Casimir bounds for Mn₁₂ as a ring of 6 with a dangling site on each vertex

All 12 sites are Mn²⁺ (s = 5/2). H = Σ J Sᵢ·Sⱼ over 12 bonds (model values, cm⁻¹):
J = 6 on 1–2, 1–6, 2–3, 3–4, 4–5, 5–6
J = 1 on 1–7, 2–8, 3–9, 4–10, 5–11, 6–12
Bound E₀, the lowest of its 2.2×10⁹ energies, by splitting H into solvable pieces.

Bounds are rounded outwards (lower ones down, upper ones up). Gaps, the slack and its shares come from the printed numbers.

If H is a sum of pieces, E₀ is at least the sum of their lowest eigenvalues. S(A) sums the spins on the sites A, so S(A)² = Σ s(s+1) + 2Σ Sᵢ·Sⱼ. Two such spins of sizes a and b, coupled to c (written a ⊗ b → c), have S(A)·S(B) = [c(c+1) − a(a+1) − b(b+1)]/2. Images are under the 12 symmetries generated by (2 6)(3 5)(8 12)(9 11) and (1 2 3 4 5 6)(7 8 9 10 11 12).

Minimizing each bond, E₀ ≥ −6×6×(5/2)×(5/2 + 1) − 6×(5/2)×(5/2 + 1) = −367.5. That would need S₁·S(2,6,7) = −3×8.75 = −26.25, below its minimum −21.25.

A star is a site with some of its neighbours. A linear program shares the couplings among stars:
  S₁·S(2,6,7) ≥ −(5/2)×(15/2 + 1) = −21.25; likewise S₂·S(1,3,8), S₃·S(2,4,9), S₄·S(3,5,10), S₅·S(4,6,11) and S₆·S(1,5,12)
  2 S₁·S(2,6) ≥ −2×(5/2)×(5 + 1) = −30; likewise S₂·S(1,3), S₃·S(2,4), S₄·S(3,5), S₅·S(4,6) and S₆·S(1,5)
Pairs in several pieces get their full J: 2×2 + 2×1 = 6 on 1–2 (and pairs equivalent by symmetry). So E₀ ≥ −6×21.25 − 6×30 = −307.5.

Any state's mean energy bounds E₀ from above. A collinear state with 2, 4, 6, 7, 9, 11 down satisfies every bond and gives −6×37.5 − 6×6.25 = −262.5. In a coupled state Sᵢ acts as gᵢS(A) (projection theorem), with g = 1 at first. Joining A to B adds the energy K times the product S(A)·S(B), where K = Σ J gᵢgⱼ over the bonds between them:
  Align S(1,5,12) to 15/2: g = 1/3.
  Align S(2,4,9) to 15/2: g = 1/3.
  Align S(7,11) to 5: g = 1/2.
  Align S(8,10) to 5: g = 1/2.
  S(2,4,9) with S₃, 15/2 ⊗ 5/2 → 5: product (30 − 63.75 − 8.75)/2 = −21.25, K = 2×6×(1/3) + 1×(1/3) = 13/3, energy −1105/12; g scales by (63.75 − 21.25)/30 = 17/12 and −5/12.
  S(1,5,12) with S₆, 15/2 ⊗ 5/2 → 5: product (30 − 63.75 − 8.75)/2 = −21.25, K = 2×6×(1/3) + 1×(1/3) = 13/3, energy −1105/12; g scales by (63.75 − 21.25)/30 = 17/12 and −5/12.
  S(1,5,6,12) with S(8,10), 5 ⊗ 5 → 10: product (110 − 30 − 30)/2 = 25, K = 0, energy 0; g scales by 1/2 and 1/2.
  S(1,5,6,8,10,12) with S(2,3,4,9), 10 ⊗ 5 → 5: product (30 − 110 − 30)/2 = −55, K = 2×6×(17/72)×(17/36) + 2×1×(1/4)×(17/36) = 85/54, energy −4675/54; g scales by (110 − 55)/30 = 11/6 and −5/6.
  S(1…6,8,9,10,12) with S(7,11), 5 ⊗ 5 → 0: product (0 − 30 − 30)/2 = −30, K = 2×1×(187/432)×(1/2) = 187/432, energy −935/72.
So E₀ ≤ −2×1105/12 − 4675/54 − 935/72 < −283.72, with S = 0.

method | certified E₀ | relative gap to −294.17
12 bonds | ≥ −367.50 | 25%
+ 24 stars | ≥ −307.50 | 4.5%
+ mixtures of S(A)², S(B)², S(A)·S(B) on pairs, ≤ 6 connected sites, stars or bicliques (<0.1 s) | ≥ −307.50 | 4.5%
SDP, ⟨O†O⟩ ≥ 0 for O linear in the spins (10 moments, <0.1 s) | ≥ −367.51 | 25%
SDP, O quadratic (232 moments, 0.3 s) | ≥ −294.75 | 0.20%
collinear | ≤ −262.50 | 11%
coupled | ≤ −283.72 | 3.6%
matrix-product state (80 multiplets kept, S = 0, 3 s) | ≤ −294.17 | 0

Uncertified ⟨Sᵢ·Sⱼ⟩, averaged over images, in the matrix-product state (coupled state in brackets): −7.15 (−6.77) on 1–2, −6.15 (−6.69) on 1–7. The last split's slack, −294.17 + 307.5 = 13.33, divides among its pieces by how far their means in that state (from unrounded correlations) exceed their minima:
piece | mean | minimum | share with images
2 S₁·S(2,6) | −28.585 | −30 | 64%
S₁·S(2,6,7) | −20.445 | −21.25 | 36%